Bosons at fillings 1, 2 and 6 of graphene's N = 1 Landau level, between two metal gates

Spinless bosons on the infinite plane are confined to graphene's N = 1 Landau level, with ν particles per flux quantum. Lengths are in magnetic lengths. Metal planes lie at distance 0.8 on both sides. The pair potential is v(r) = Σⱼ (−1)ʲ/√(r² + 2.56j²), summed over all integers j, with transform v̂(k) = 2π tanh(0.8k)/k. The level's form factor is F = 1 − (1/4)x, with x = k². We bound ε, the least interaction energy per particle less the uniform mean field, in this projected model.

Bounds are rounded outwards: lower ones and their terms down, and upper ones (the trial states' energies) up. Gaps and percentages come from the printed numbers.

The guiding centres Rⱼ have a structure factor s = ⟨|Σⱼ exp(ik·Rⱼ)|²⟩/N ≥ 0, averaged over angles and without the mean density's peak. Write x = k² and [f] = ∫s f exp(−x/2) dx. A particle has on average aₘ = 2ν − 2(−1)ᵐ + [Lₘ] ≥ 0 partners of relative angular momentum m, with Laguerre's Lₘ(x). The statistics make aₘ = 0 for odd m. With U = (1 − (1/4)x)² v̂/(4π), ε = ε₀ + [U]/2, where ε₀ = −½∫U exp(−x/2) dx = −0.1628, rounded down. Since s ≥ 0, any W ≤ U has [W] ≤ [U]. A certificate is a W whose moment the constraints bound from below. Interval arithmetic proves each inequality for all x > 0.

ν = 1.
W = −0.0055L₁ − 0.0054L₃ + 0.0019L₅ + 0.0013L₆ + 0.0006L₇ = −0.0071 + 0.0002x + 0.0349x²/2 − 0.0606x³/6 + 0.05x⁴/24 − 0.0223x⁵/120 + 0.0055x⁶/720 − 0.0006x⁷/5040 ≤ U

x | 0.5 | 1 | 2 | 3.8 | 7 | 11.4 | 19
U | 0.2773 | 0.1868 | 0.0717 | 0.0006 | 0.1033 | 0.5023 | 1.610
W | −0.0038 | 0.0024 | 0.0102 | 0.0002 | 0.0645 | 0.4937 | 1.346

So [W] = 0.0194 + 0.0142ν + 0.0013a₆, and ε ≥ −0.1628 + 0.0168 = −0.1460.

ν = 2.
W = −0.0054L₁ − 0.0054L₃ + 0.0017L₅ + 0.0011L₆ + 0.0005L₇ = −0.0075 + 0.003x + 0.0278x²/2 − 0.0511x³/6 + 0.0425x⁴/24 − 0.0188x⁵/120 + 0.0046x⁶/720 − 0.0005x⁷/5040 ≤ U

x | 0.5 | 1 | 2 | 3.8 | 7 | 11.9 | 19.4
U | 0.2773 | 0.1868 | 0.0717 | 0.0006 | 0.1033 | 0.5609 | 1.680
W | −0.0035 | 0.0025 | 0.0097 | 0.0005 | 0.0620 | 0.5601 | 1.412

So [W] = 0.0194 + 0.015ν + 0.0011a₆, and ε ≥ −0.1628 + 0.0247 = −0.1381.

ν = 6.
W = −0.0036L₁ − 0.0044L₃ + 0.0009L₅ = −0.0071 + 0.0123x − 0.0042x²/2 − 0.0046x³/6 + 0.0045x⁴/24 − 0.0009x⁵/120 ≤ U

x | 0.5 | 1 | 2 | 3.9 | 7 | 10 | 13.6
U | 0.2773 | 0.1868 | 0.0717 | 0.0001 | 0.1033 | 0.3513 | 0.7767
W | −0.0016 | 0.0025 | 0.0057 | 0.0001 | 0.0373 | 0.2642 | 0.7682

So [W] = 0.0142 + 0.0142ν, and ε ≥ −0.1628 + 0.0497 = −0.1131.

From above, a condensate with one vortex in each cell of area 2π has ε = νΣU(G²) exp(−G²/2), over nonzero reciprocal vectors. The triangular lattice's first shells, of six each, have G² = 4π/√3 times 1, 3 and 4, where U = 0.1197, 2.112 and 3.630. The table sums all shells, unrounded, and its rectangular lattice is the best of 93 shapes tried. Laughlin's 1/p state has aₘ = 0 for m < p, so its energy is at most the largest that the constraints then allow.

State | ν = 1 | ν = 2 | ν = 6
triangular vortex lattice | 0.020 | 0.039 | 0.117
square vortex lattice | 0.016 | 0.032 | 0.095
rectangular vortex lattice, sides 1 : √2.75 | 0.009 | 0.017 | 0.051
domains of Laughlin's 1/2 and a vortex lattice | 0.049 (lattice at ν = 5/4) | 0.092 (lattice at ν = 9/4) | –

Optimized lower bounds follow, first from the pair constraints up to a given m, and last with one group of them left out.

Constraints | ν = 1 | ν = 2 | ν = 6 | Time
s ≥ 0 alone | −0.163 | −0.163 | −0.163 | –
m ≤ 1 | −0.163 | −0.163 | −0.163 | 0.02 s
m ≤ 3 | −0.163 | −0.163 | −0.163 | 0.03 s
m ≤ 5 | −0.149 | −0.142 | −0.113 | 0.04 s
m ≤ 7 | −0.146 | −0.138 | −0.107 | 0.05 s
m ≤ 11 | −0.145 | −0.138 | −0.107 | 0.06 s
m ≤ 15 | −0.145 | −0.138 | −0.107 | 0.09 s
m ≤ 19 | −0.145 | −0.138 | −0.107 | 0.1 s
m ≤ 19 without the statistics' zeros | −0.163 | −0.163 | −0.163 | –
m ≤ 19 without aₘ ≥ 0 | −0.149 | −0.141 | −0.112 | –

With gaps relative to |ε₀|:
At ν = 1, −0.145 ≤ ε ≤ 0.009 (95%).
At ν = 2, −0.138 ≤ ε ≤ 0.017 (95%).
At ν = 6, −0.107 ≤ ε ≤ 0.051 (97%).

The first amplitudes at the relaxations' optima are uncertified, and 0 means under 0.0005.

m | 0 | 2 | 4 | 6
pseudopotential Vₘ | 0.225 | 0.0503 | 0.00488 | 0.000879
ν = 1: aₘ with pair constraints | 1.28 | 3.58 | 8.68 | 0
in the best trial state | 2.63 | 3.78 | 6.67 | 0.67
ν = 2: aₘ with pair constraints | 3.91 | 7.27 | 15.78 | 0
in the best trial state | 5.26 | 7.56 | 13.33 | 1.35
ν = 6: aₘ with pair constraints | 14.50 | 21.93 | 44.04 | 0
in the best trial state | 15.79 | 22.67 | 39.99 | 4.04